Density-matrix conditions for a 10-site piece of the triangular lattice in the attractive Hubbard model

The sites, with one orbital each, lie on a triangular grid:

 1   2       3   4
   5   6   7   8
 9  10

The 15 nearest-neighbour bonds are 1–2, 3–4, 5–6–7–8, 9–10, 1–5, 2–5, 2–6, 3–7, 3–8, 4–8, 5–9, 5–10 and 6–10. The Hamiltonian is H = −t Σ hᵢⱼ + U Σ nᵢ↑nᵢ↓, where hᵢⱼ = Σσ (c†ᵢσ cⱼσ + h.c.) hops along a bond. Here t = −1 and U = −6, so energies are in units of |t|.

We bound E₀, the lowest energy of this finite lattice model with six electrons and any spin, by minimizing ⟨H⟩ under conditions that every two-electron density matrix obeys. The dual solutions are verified in interval arithmetic.

Bounds are rounded outwards (lower ones down, upper ones up). Gaps, gains and their percentages come from the printed numbers.

The one-electron levels are −2.146, −1.562, −1.395, −1 (twice), −0.350, 0.576, 1, 2.562 and 3.316, so six free electrons close a shell below a gap of 0.395. The best determinant found gives E₀ ≤ −21.039 and a Lanczos vector of spin 0 over 14,400 determinants gives E₀ ≤ −22.014, a correlation energy of 0.975.

Averaged over spin rotations and the four permutations of the sites that preserve H, the one- and two-electron density matrices have 1085 distinct entries, which fix ⟨H⟩ and are tied by ⟨Σnᵢ⟩ = 6 and ⟨c†c(Σnᵢ − 6)⟩ = 0. Condition D asks for ⟨A†A⟩ ≥ 0 for every combination A of products cc, which gives blocks of 55 singlet and 45 triplet pairs. Alone, it lets all 15 electron pairs take the ground state of two electrons with the one-body terms divided by 5. That energy is at least −6.0875 for a singlet and −0.7416 for a triplet, so E₀ ≥ 15×(−6.0875) = −91.3125. This puts 2.86 electrons in one orbital.

Q does the same for c†c†, and G for c†c less a constant, with 100 charge and 100 spin operators. T1 and T2 ask for ⟨A†A + AA†⟩ ≥ 0 with A made of ccc or of c†cc, in which three-electron terms cancel; T2 has 1000 spin-½ and 450 spin-3/2 operators. Symmetry splits the blocks further.

conditions | largest block | seconds | E₀ ≥ | gap/correlation energy
DQ | 32 | 0.9 | −91.197 | 7096%
DG | 54 | 1.7 | −22.304 | 30%
DQG | 54 | 1.9 | −22.300 | 29%
DQG + T1 | 147 | 6.4 | −22.277 | 27%
DQG + T2 terms within a bond | 58 | 2.3 | −22.291 | 28%
DQG + T2 terms on any two sites | 148 | 4.5 | −22.183 | 17%
DQG + T1 + T2 | 448 | 99 | −22.081 | 6.9%

The optima found violate the missing conditions by these lowest eigenvalues, for A with a unit vector of coefficients over distinct products of spin orbitals.

optimum | Q (singlet, triplet) | G (charge, spin) | T1 (spin ½, 3/2) | T2 (spin ½, 3/2)
D | −1.1, −1.1 | −3.9, −5.7 | −1.4, −1.4 | −5.7, −5.7
DQ | imposed | −2.0, −2.1 | −0.43, −0.38 | −2.1, −2.1
DG | −0.053, ≥ 0 | imposed | −0.089, −0.016 | −0.12, −0.066
DQG | imposed | imposed | −0.053, −0.0092 | −0.087, −0.057
DQG + T1 | imposed | imposed | imposed | −0.060, −0.041

A most violated T2 operator at the DQG optimum has 4%, 62% and 34% of its weight on one, two and three sites. Of the 0.219 that T1 and T2 gain together, T1 alone brings 11% and T2 within bonds 4%. Taking one block out of DQG lowers its unrounded bound by 68.466 for G's spin block, 0.067 for D's singlets, 0.028 for G's charge block, 0.005 for D's triplets and 0.004 for Q's singlets, and by under 0.001 for Q's triplets. Some of the uncertified optimal moments compare with the symmetry-averaged trial state's as follows.

moment | DQ | DQG | all five | trial state
⟨n₁⟩ | 0.261 | 0.271 | 0.230 | 0.197
⟨n₂⟩ | 0.672 | 0.614 | 0.548 | 0.536
⟨n₃⟩ | 0.683 | 0.510 | 0.637 | 0.660
⟨n₄⟩ | 0.230 | 0.245 | 0.318 | 0.345
⟨n₅⟩ | 0.938 | 1.385 | 1.376 | 1.424
⟨n₁↑n₁↓⟩ | 0.642 | 0.107 | 0.086 | 0.071
⟨n₂↑n₂↓⟩ | 1.662 | 0.258 | 0.225 | 0.218
⟨n₃↑n₃↓⟩ | 1.691 | 0.225 | 0.284 | 0.295
⟨n₄↑n₄↓⟩ | 0.568 | 0.101 | 0.133 | 0.145
⟨n₅↑n₅↓⟩ | 2.315 | 0.614 | 0.608 | 0.631
⟨h₁₂⟩ | −0.103 | −0.242 | −0.216 | −0.191
⟨h₁₅⟩ | −0.130 | −0.574 | −0.549 | −0.548
⟨h₂₅⟩ | −0.175 | −0.575 | −0.532 | −0.532
⟨h₂₆⟩ | −0.182 | −0.634 | −0.611 | −0.636
⟨h₃₄⟩ | −0.101 | −0.294 | −0.364 | −0.385
⟨S₁·S₂⟩ | −0.006 | −0.011 | −0.011 | −0.010
⟨S₁·S₅⟩ | −0.008 | −0.023 | −0.024 | −0.025
⟨S₂·S₅⟩ | −0.010 | −0.023 | −0.023 | −0.024
⟨S₂·S₆⟩ | −0.011 | −0.028 | −0.030 | −0.032
natural occupation 2 | 0.958 | 1.546 | 1.434 | 1.433
natural occupation 3 | 0.775 | 0.802 | 0.876 | 0.882
natural occupation 4 | 0.758 | 0.614 | 0.786 | 0.818
natural occupation 5 | 0.664 | 0.512 | 0.447 | 0.414

As U varies, the first three rungs give these lower bounds.

U | best determinant | trial spin | E₀ ≤ | DQ | DG | DQG | last gap/correlation energy
−4 | −16.268 | 0 | −17.195 | −61.702 | −17.415 | −17.410 | 23%
1 | −9.140 | 0 | −9.275 | −9.489 | −9.301 | −9.289 | 10%
2 | −8.421 | 0 | −8.615 | −9.178 | −8.805 | −8.753 | 71%
4 | −7.825 | 2 | −8.174 | −8.982 | −8.439 | −8.406 | 66%
8 | −7.452 | 2 | −7.818 | −8.869 | −8.211 | −8.172 | 97%
16 | −7.452 | 2 | −7.582 | −8.806 | −8.085 | −8.041 | 353%